A lower bound worked in full for H₂CNPH with P–N at 2.9 Å, (3e, 3o)

The model geometry is C1, with these bond lengths in Å: C–N 1.27; P–N 1.69; C–H1 1.10; C–H2 1.10; P–H3 1.43. Angles: P–N–C 130°, H1–C–N 124°, H2–C–N 119°, H3–P–N 95°. Dihedrals: P–N–C–H1 −12°, H2–C–N–P 168°, H3–P–N–C 136°. From there P–N is set to 2.9 Å, the pieces moving rigidly. H is the Coulomb Hamiltonian of 3 electrons in the 3 natural orbitals of a doublet CASSCF/cc-pVDZ solution, with 14 inner orbitals kept full.

Orbitals (main atomic weights):
1: σ(P–N); P 3p 48%, N 2p 48%
2: P 3p
3: σ*(P–N); P 3p 51%, N 2p 45%

With E_pq = Σ_σ a†_pσ a_qσ, and leaving out the constant energy of the nuclei and inner orbitals, H = Σ h_pq E_pq + ½ Σ (pq|rs)(E_pq E_rs − δ_qr E_ps). The integrals below, rounded to whole millihartrees (mEh), define this finite model, whose lower bounds say nothing about the continuum. Those not related to them by permutation symmetry are zero.
h₁₁ = −899, h₂₂ = −883, h₃₃ = −836, h₁₃ = 28
(11|11) = 361, (22|22) = 420, (33|33) = 373, (11|22) = 269, (11|33) = 364, (22|33) = 280
(12|12) = 11, (13|13) = 171, (23|23) = 13
(11|12) = 2, (11|13) = 58, (12|13) = 3, (12|22) = −1, (12|23) = −12, (12|33) = 2, (13|22) = −101, (13|23) = 1, (13|33) = 54, (22|23) = −2

Enclose its lowest doublet energy E by a trial state and a certificate short enough to check.

Energy bounds are rounded outwards (lower ones down, upper ones up), and floors on eigenvalues and the certificate's constant are rounded down. Gaps come from the printed energies.

The determinant Φ with occupations |210⟩ has E₀ = 2h₁₁ + h₂₂ + (11|11) + 2(11|22) − (12|12) = −1793. These orthogonal functions have its spin:
E₃₁²Φ/2, with coupling to Φ (13|13) = 171, lies −2h₁₁ + 2h₃₃ − (11|11) + (33|33) − 2(11|22) + 2(22|33) + (12|12) − (23|23) = 158 above it
E₃₂E₂₁Φ, with squared norm 2 and coupling to Φ h₁₃ + (11|13) + (12|23) + (13|22) = −27
On Φ and these, H − E₀ has the lower triangle [0; 171, 158; −27, 5, 20]. The coefficients 1, −0.64, 0.12 give E ≤ −1793 − 161.1232/1.4384 ≤ −1905.01. Full CI, which is numerically exact, gives E ≤ −1911.179, so the correlation energy E₀ − E is 118.179 mEh.

On 3 electrons, H is a sum over pairs of K = (h + h′)/2 + v, where h and h′ act on the pair's two electrons and v is their repulsion. A doublet has on average 1.5 singlet and 1.5 triplet pairs. Each costs at least K's lowest eigenvalue for its spin (the D condition). The normalized pair 11 has 2×(−899)/2 + 361 = −538.0, and 12 has (−899 − 883)/2 + 269 ± 11. Here are K's blocks, as rounded lower triangles, each with a floor on its eigenvalues that was proved by exact elimination.
Singlet 11, 12, 13, 22, 23, 33: [−538.0; 2.8, −611.0; 101.8, 3.0, −332.5; 11.0, −1.4, −17.0, −463.0; 4.2, −99.0, 3.0, −2.8, −566.5; 171.0, 1.4, 96.2, 13.0, 0, −463.0] ≥ −691.0
Triplet 12, 13, 23: [−633.0; −3.0, −674.5; 75.0, 1.0, −592.5] ≥ −691.0
So E ≥ −1.5×691.0 − 1.5×691.0 = −2073.0, a gap of 137% of the correlation energy.

Holes give the Q condition. The full shell has the Fock elements F₁₁ = −899 + 361 + 2×269 − 11 + 2×364 − 171 = 546, F₂₂ = −883 + 420 + 2×269 − 11 + 2×280 − 13 = 611, F₃₃ = −836 + 373 + 2×364 − 171 + 2×280 − 13 = 641, F₁₂ = 4, F₁₃ = −50 and F₂₃ = −5, and the energy tr(h + F) = −820. Its 3 holes have −F for h and the same repulsion, and form 1.5 singlet and 1.5 triplet pairs.
Singlet 11, 12, 13, 22, 23, 33: [−185.0; 0, −298.5; 117.4, 5.5, −58.5; 11.0, −4.2, −17.0, −191.0; 4.2, −88.0, 1.0, 0.7, −333.0; 171.0, 1.4, 111.7, 13.0, 3.5, −268.0] ≥ −405.8
Triplet 12, 13, 23: [−320.5; −0.5, −400.5; 64.0, −1.0, −359.0] ≥ −406.7
So E ≥ −820 − 1.5×405.8 − 1.5×406.7 ≥ −2038.8, a gap of 108%.

Subtracting squares first does better. Let γ_pq = ⟨E_pq⟩ and Γ_pq,rs = Σ_στ ⟨a†_pσ a†_qτ a_sτ a_rσ⟩ = Γ_qp,sr = Γ_rs,pq in a real state, so that ⟨H⟩ = Σ h_pq γ_pq + ½ Σ (pr|qs) Γ_pq,rs. ‖B‖² is ⟨B†B⟩ summed over any spin components, and P†_pq = a†_p↑a†_q↓ + a†_q↑a†_p↓ (one term if p = q).
s₁ = ‖P†₁₁ + 0.76P†₁₃ + 0.65P†₃₃‖² = 2.5777 − 1.5776γ₁₁ − 1.0001γ₃₃ − 2.508γ₁₃ + 0.5Γ₁₁,₁₁ + 0.5776Γ₁₃,₁₃ + 0.5776Γ₁₃,₃₁ + 0.21125Γ₃₃,₃₃ + 1.52Γ₁₁,₁₃ + 0.65Γ₁₁,₃₃ + 0.988Γ₁₃,₃₃
s₂ = ‖P†₂₂ − 0.24P†₁₂ + 0.23P†₂₃‖² = 1.221 − 0.0576γ₁₁ − 1.1105γ₂₂ − 0.0529γ₃₃ + 0.48γ₁₂ + 0.1104γ₁₃ − 0.46γ₂₃ + 0.0576Γ₁₂,₁₂ + 0.0576Γ₁₂,₂₁ + 0.5Γ₂₂,₂₂ + 0.0529Γ₂₃,₂₃ + 0.0529Γ₂₃,₃₂ − 0.48Γ₁₂,₂₂ − 0.1104Γ₁₂,₂₃ − 0.1104Γ₁₂,₃₂ + 0.46Γ₂₂,₂₃
s₃ = ‖P†₁₃ − 0.53P†₁₁ − 0.35P†₃₃‖² = 2.4034 − 1.2809γ₁₁ − 1.1225γ₃₃ + 1.76γ₁₃ + 0.14045Γ₁₁,₁₁ + Γ₁₃,₁₃ + Γ₁₃,₃₁ + 0.06125Γ₃₃,₃₃ − 1.06Γ₁₁,₁₃ + 0.1855Γ₁₁,₃₃ − 0.7Γ₁₃,₃₃
s₄ = ‖P†₁₂ − 0.61P†₂₃ + 0.38P†₂₂‖² = 2.8886 − γ₁₁ − 1.5165γ₂₂ − 0.3721γ₃₃ − 0.76γ₁₂ + 1.22γ₁₃ + 0.4636γ₂₃ + Γ₁₂,₁₂ + Γ₁₂,₂₁ + 0.0722Γ₂₂,₂₂ + 0.3721Γ₂₃,₂₃ + 0.3721Γ₂₃,₃₂ + 0.76Γ₁₂,₂₂ − 1.22Γ₁₂,₂₃ − 1.22Γ₁₂,₃₂ − 0.4636Γ₂₂,₂₃

In ⟨H⟩ − 130.3s₁ − 28.8s₂ − 9.2s₃ − 6.2s₄, these coefficients change:
constant: −2.5777×130.3 − 1.221×28.8 − 2.4034×9.2 − 2.8886×6.2 ≥ −411.06
γ₁₁: −899 + 1.5776×130.3 + 0.0576×28.8 + 1.2809×9.2 + 6.2 ≈ −673.8
γ₂₂: −883 + 1.1105×28.8 + 1.5165×6.2 ≈ −841.62
γ₃₃: −836 + 1.0001×130.3 + 0.0529×28.8 + 1.1225×9.2 + 0.3721×6.2 ≈ −691.53
γ₁₂: −0.48×28.8 + 0.76×6.2 ≈ −9.11
γ₁₃: 56 + 2.508×130.3 − 0.1104×28.8 − 1.76×9.2 − 1.22×6.2 ≈ 355.86
γ₂₃: 0.46×28.8 − 0.4636×6.2 ≈ 10.37
Γ₁₁,₁₁: 180.5 − 0.5×130.3 − 0.14045×9.2 ≈ 114.06
Γ₁₂,₁₂: 269 − 0.0576×28.8 − 6.2 ≈ 261.14
Γ₁₂,₂₁: 11 − 0.0576×28.8 − 6.2 ≈ 3.14
Γ₁₃,₁₃: 364 − 0.5776×130.3 − 9.2 ≈ 279.54
Γ₁₃,₃₁: 171 − 0.5776×130.3 − 9.2 ≈ 86.54
Γ₂₂,₂₂: 210 − 0.5×28.8 − 0.0722×6.2 ≈ 195.15
Γ₂₃,₂₃: 280 − 0.0529×28.8 − 0.3721×6.2 ≈ 276.17
Γ₂₃,₃₂: 13 − 0.0529×28.8 − 0.3721×6.2 ≈ 9.17
Γ₃₃,₃₃: 186.5 − 0.21125×130.3 − 0.06125×9.2 ≈ 158.41
Γ₁₁,₁₃: 116 − 1.52×130.3 + 1.06×9.2 ≈ −72.3
Γ₁₁,₃₃: 171 − 0.65×130.3 − 0.1855×9.2 ≈ 84.6
Γ₁₂,₂₂: −2 + 0.48×28.8 − 0.76×6.2 ≈ 7.11
Γ₁₂,₂₃: −24 + 0.1104×28.8 + 1.22×6.2 ≈ −13.26
Γ₁₂,₃₂: −202 + 0.1104×28.8 + 1.22×6.2 ≈ −191.26
Γ₁₃,₃₃: 108 − 0.988×130.3 + 0.7×9.2 ≈ −14.3
Γ₂₂,₂₃: −4 − 0.46×28.8 + 0.4636×6.2 ≈ −14.37
Sharing each, unrounded, among its equal moments gives new integrals, and a new K.
Singlet 11, 12, 13, 22, 23, 33: [−445.68; −0.39, −493.42; 74.69, 5.59, −316.59; 11.00, 1.81, −16.97, −451.31; 4.24, −13.29, 0.72, −6.50, −481.23; 84.60, 1.41, 115.71, 13.00, 3.67, −374.71] ≥ −502.18
Triplet 12, 13, 23: [−499.71; −0.41, −489.66; 0.04, −1.28, −499.57] ≥ −499.75
So E ≥ −411.06 − 1.5×502.18 − 1.5×499.75 ≥ −1913.96, a gap of 2.4%, and with the short trial state −1913.96 ≤ E ≤ −1905.01.

What each square buys, with the weights optimized afresh each time:
square | E ≥ with those up to it | E ≥ with all but it
s₁ | −1923.8 | −2061.7
s₂ | −1918.4 | −1923.8
s₃ | −1915.6 | −1917.9
s₄ | −1914.0 | −1915.6

A semidefinite program over all squares of aa, a†a† and a†a (DQG) certifies −1913.23 (a gap of 1.7%, in 0.01 s). Adding T1 and T2′, the sums of two squares of cubic operators whose three-electron terms cancel, gives −1911.180 (exact but for rounding).